Ground-state energy in 6 dimensions of matter with the Yukawa repulsion exp(−4r)/r

Identical classical particles lie in 6 dimensions at mean density 1, with the pair energy v(r) = exp(−4r)/r. Bound e₀, the infimum of the energy per particle e over all periodic configurations, with any cell and any number of particles in it.

Bounds are rounded outwards (lower ones down, upper ones up). Gaps come from the printed bounds.

The potential is a mixture of Gaussians, v = ∫ exp(−τr²) dμ with dμ = exp(−4/τ) dτ/√(πτ). Each is positive and has a positive transform, so it contributes at least the larger of 0 and [(π/τ)³ − 1]/2. So split v at τ = π into the narrow part s and the wide part w, with ŵ(k) = ∫₀^π (π/τ)³ exp(−π²k²/τ) dμ. Poisson summation gives
e = b + ½ Σ n s(r) + ½ Σ m ŵ(k),
where n is the mean number of partners at distance r, m ≥ 0 is the Bragg intensity at |k| > 0 (1 for each reciprocal vector of a lattice), and transforms use exp(−2πik·x). Both sums are nonnegative, as in Onsager's argument, so e₀ ≥ b = [ŵ(0) − w(0)]/2 ≈ (0.559188 − 0.117685)/2, which rounds down to 0.220751.

The lowest six of 8 crystals, with both sums taken over all shells and their tails bounded:
crystal | first two r (n) | ½ Σ n s | first two k (m) | ½ Σ m ŵ | e, at most
E₆ | 1.29 (72), 1.825 (270) | 0.01151 | 1.265 (54), 1.55 (72) | 0.01057 | 0.24284
E₆* | 1.265 (54), 1.55 (72) | 0.01169 | 1.29 (72), 1.825 (270) | 0.01043 | 0.24288
D₆⁺ | 1.225 (32), 1.414 (60) | 0.01232 | 1.225 (32), 1.414 (60) | 0.01110 | 0.24418
D₆ | 1.26 (60), 1.782 (252) | 0.012958 | 1.122 (12), 1.375 (64) | 0.012458 | 0.24617
D₆* | 1.122 (12), 1.375 (64) | 0.01398 | 1.26 (60), 1.782 (252) | 0.01168 | 0.24642
A₆ | 1.203 (42), 1.701 (210) | 0.01581 | 1.089 (14), 1.406 (42) | 0.01538 | 0.25195

The sums can't both be small. For any radial Schwartz function g, Σ n g(r) − Σ m ĝ(k) = ĝ(0) − g(0), so g ≤ s and ĝ ≥ −ŵ give Cohn and Kumar's bound e₀ ≥ b + [ĝ(0) − g(0)]/2. One shell, the same in r and k, satisfies this identity for every cubic in x = πr² times e⁻ˣ if 2x² − 15x + 20 = 0 and n = m = eˣ/((2/3)x − 1). The larger root is x = 5.766, so r = 1.3547 and n = 112.2. A cubic can thus gain at most (112.2/2)(0.0001674 + 0.0001530), which rounds up to 0.0180. With x = πr² and y = πk², the transform takes x, x², x³ times e⁻ˣ to 3 − y, 12 − 8y + y², 60 − 60y + 15y² − y³ times e⁻ʸ. So
g = (−0.0144 + 0.00313x + 0.00674x² − 0.000913x³) e⁻ˣ has
ĝ = (0.02109 − 0.00227y − 0.006955y² + 0.000913y³) e⁻ʸ.
Interval arithmetic proves both inequalities for this pair, which gains 0.017745: e₀ ≥ 0.2384.

Optimized polynomials, verified in the same way. Gaps are relative to the correlation energy, 0.1206, by which the upper bound undercuts the 0.3634 of uncorrelated particles. The shells (uncertified) are the first with a weight over 0.001 in the relaxed optimum, the cheapest n, m ≥ 0 that obey Poisson's formula to that degree. No configuration need have them.
degree | r (n) | k (m) | lower bound | gap | seconds
3 | 1.355 (112) | 1.355 (112) | 0.23872 | 3.4% | 0.06
7 | 1.321 (89), 2 (670) | 1.321 (89), 2 (670) | 0.24073 | 1.7% | 0.09
11 | 1.317 (86.1), 1.957 (518) | 1.317 (86.1), 1.957 (518) | 0.24099 | 1.5% | 0.1
19 | 1.315 (85.3), 1.943 (470) | 1.315 (85.3), 1.943 (470) | 0.24106 | 1.5% | 0.1
31 | 1.315 (85.3), 1.942 (467) | 1.315 (85.3), 1.942 (467) | 0.24107 | 1.5% | 0.3
So 0.24107 ≤ e₀ ≤ 0.24284.

On the E₆ crystal, the slack n (s − g)/2 or m (ŵ + ĝ)/2 of the last g is shared as 6.0% at r = 1.29, 12.6% at r = 1.825, 2.8% at r = 2.235, 20.6% at k = 1.265, 53.8% at k = 1.55, 1.5% at k = 2.001 and 2.7% farther out.

With the g of degree 31, Σ n (s − g) is at most twice the gap of 0.00177 in any configuration at least as good as the best crystal here. For r ≤ 1.05, s − g ≥ 0.0014, so a particle averages at most 2.6 partners there, where an ideal gas has 6.9.